21 + 2 + 3 unequal charges on the sphere S² with the logarithmic repulsion −ln r

26 classical particles lie on the unit sphere in ℝ³: 21 of kind A with charge q = 1, 2 of kind B with charge q = 2 and 3 of kind C with charge q = 6. A pair at chord distance r has the energy qq′ times −ln r. Enclose the lowest total energy E₀.

Bounds are rounded outwards (lower ones down, upper ones up). Unless stated otherwise, gaps come from the printed bounds, and shares of the gap are rounded so that they add up.

With t = x·y = 1 − r²/2, two unit charges have f(t) = −½ ln(2 − 2t). The zonal polynomials of S² are P₁ = t, P₂ = (3t² − 1)/2, P₃ = (5t³ − 3t)/2, P₄ = (35t⁴ − 30t² + 3)/8, … By the addition theorem, Σ_ij z_i z_j P_k(t_ij) ≥ 0 for any weights z.

First take z = q. Then any h = Σ c_k P_k ≤ f with c₁, c₂, … ≥ 0 gives E₀ ≥ [1849c₀ − 137h(1)]/2, as Σq = 43 and Σq² = 137. That is the Delsarte–Yudin problem for M = 1849/137 ≈ 13.496 equal particles. If their low multipoles vanished, a particle's partners would have Σ t^j = M⟨t^j⟩ − 1, with the uniform average ⟨t^j⟩, that is −1, 3.4988, −1, 1.6993, −1, 0.9281, … The best h of degree m touches f at the nodes t of their Gauss or Radau rule, with weights w, and proves 68.5 Σ w f. The table uses the unrounded t and w.
m | t (w) | f(t) | lower bound
1 | −0.080 (12.5) | −0.3851 | −329.7
2 | −1 (3.05), 0.217 (9.44) | −0.6931, −0.2240 | −289.9
3 | −0.629 (5.95), 0.418 (6.55) | −0.5905, −0.07562 | −274.5
4 | −1 (1.23), −0.409 (5.88), 0.489 (5.39) | −0.6931, −0.5180, −0.01096 | −271.1
5 | −0.874 (2.27), −0.301 (5.2), 0.507 (5.02) | −0.6605, −0.4781, 0.007507 | −270.6

A single h touches f at the same t for all pairs, whatever their charges. Instead give pairs of the kinds a and b their own h_ab = c_ab + Σ G_k[a, b] P_k ≤ f. If the matrices G_k are positive semidefinite, each multipole term T_k = ½ Σ_ij q_i q_j G_k[a_i, a_j] P_k(t_ij) is nonnegative, and E is a constant plus Σ_pairs qq′(f − h_ab) + Σ T_k. A certificate of degree 3, checked in interval arithmetic, is
h_AA = −0.24548 + 0.6482 P₁ + 0.2586 P₂ + 0.1173 P₃
h_AB = −0.24531 + 0.6374 P₁ + 0.247 P₂ + 0.1008 P₃
h_AC = −0.25379 + 0.5928 P₁ + 0.1954 P₂ + 0.0553 P₃
h_BB = −0.24617 + 0.6269 P₁ + 0.236 P₂ + 0.0867 P₃
h_BC = −0.25683 + 0.583 P₁ + 0.1867 P₂ + 0.0476 P₃
h_CC = −0.27279 + 0.5422 P₁ + 0.1477 P₂ + 0.0262 P₃
The G_k pass an exact positivity test, with determinants 1.2×10⁻⁹, 2.6×10⁻¹¹, 4.7×10⁻¹⁰. The constant is qq′c_ab for each pair, less ½q² Σ_k G_k[a, a] for each particle:
E₀ ≥ 210 × (−0.24548) + 84 × (−0.24531) + 378 × (−0.25379) + 4 × (−0.24617) + 72 × (−0.25683) + 108 × (−0.27279) − 10.5 × 1.0241 − 4 × 0.9496 − 54 × 0.7161 = −270.24807.

Semidefinite programs give the best certificates. The middle columns are the dual optimum's nearest shell with at least 0.05 partners, as t (partners), and are uncertified.
degree | A around A | A around B | A around C | B around B | B around C | C around C | lower bound | seconds
1 | 0.029 (20) | 0.006 (21) | −0.102 (21) | −0.018 (1) | −0.129 (2) | −0.251 (2) | −328.1 | 0.09
2 | 0.367 (15.89) | 0.333 (17.71) | 0.177 (14.35) | 0.299 (0.18) | 0.136 (1.43) | −0.055 (2) | −287.4 | 0.1
3 | 0.603 (11.08) | 0.562 (9.66) | 0.338 (10.77) | 0.519 (1) | 0.289 (1.21) | 0.043 (1.49) | −270.22 | 0.2
6 | 0.79 (5.79) | 0.73 (4.73) | 0.458 (7.83) | −0.084 (0.75) | 0.376 (1.46) | 0.052 (1.01) | −261.35 | 0.4
9 | 0.836 (3.79) | 0.751 (5.37) | 0.509 (6.85) | 0.119 (0.62) | 0.381 (0.89) | 0.073 (1.01) | −260.168 | 0.7
15 | 0.836 (3.54) | 0.764 (4.2) | 0.514 (7.88) | 0.675 (0.68) | 0.405 (0.74) | 0.09 (0.27) | −260.1026 | 1.4
24 | 0.836 (3.49) | 0.764 (4.13) | 0.514 (8.14) | 0.675 (0.64) | 0.405 (0.78) | 0.089 (0.1) | −260.1022 | 3.0

The best of 800 numerical descents (point group C1) has its nearest pairs in these ranges (up to four in a row).
pairs | t (partners) | energy of all such pairs
A around A | 0.87 to 0.76 (3.71), 0.65 to 0.27 (4.67), 0.21 to −0.67 (8.57), −0.74 to −1 (3.05) | −41.7457
A around B | 0.78 to 0.74 (4.5), 0.44 (1), 0.37 to 0.18 (3.5), −0.1 to −0.11 (1) | −22.7813
A around C | 0.55 to 0.48 (6.67), 0.14 to 0.12 (0.67), 0.06 to −0.05 (5), −0.24 to −0.25 (0.67) | −120.8243
B around B | −0.3 (1) | −1.9063
B around C | 0.41 to 0.35 (1), −0.03 to −0.09 (0.67), −0.86 (0.33) | −20.5900
C around C | 0.11 (0.67), −0.39 (0.67), −0.83 (0.67) | −52.1907
So −260.1022 ≤ E₀ ≤ −260.0383. Relative to the correlation energy (the 94.70 saved over random positions), the gap is 11% with a single h of degree 5, and with matrices 72% at degree 1, 29% at 2, 11% at 3, 1.4% at 6, 0.14% at 9, 0.068% at 15 and 0.067% at 24.

From unrounded values, the last gap comes from f − h on AA pairs (28%), T₁₀ (11%), f − h on AC pairs (8%), T₇ (7%) and other terms, each no larger (46% in all). In the degree-24 certificate, the top eigenvectors of G₁, G₂, …, times the charges, weight a C 5.29, 4, 2.38, 0.75, −0.58, −1.35, −1.4 times as much as an A, against the charge ratio 6.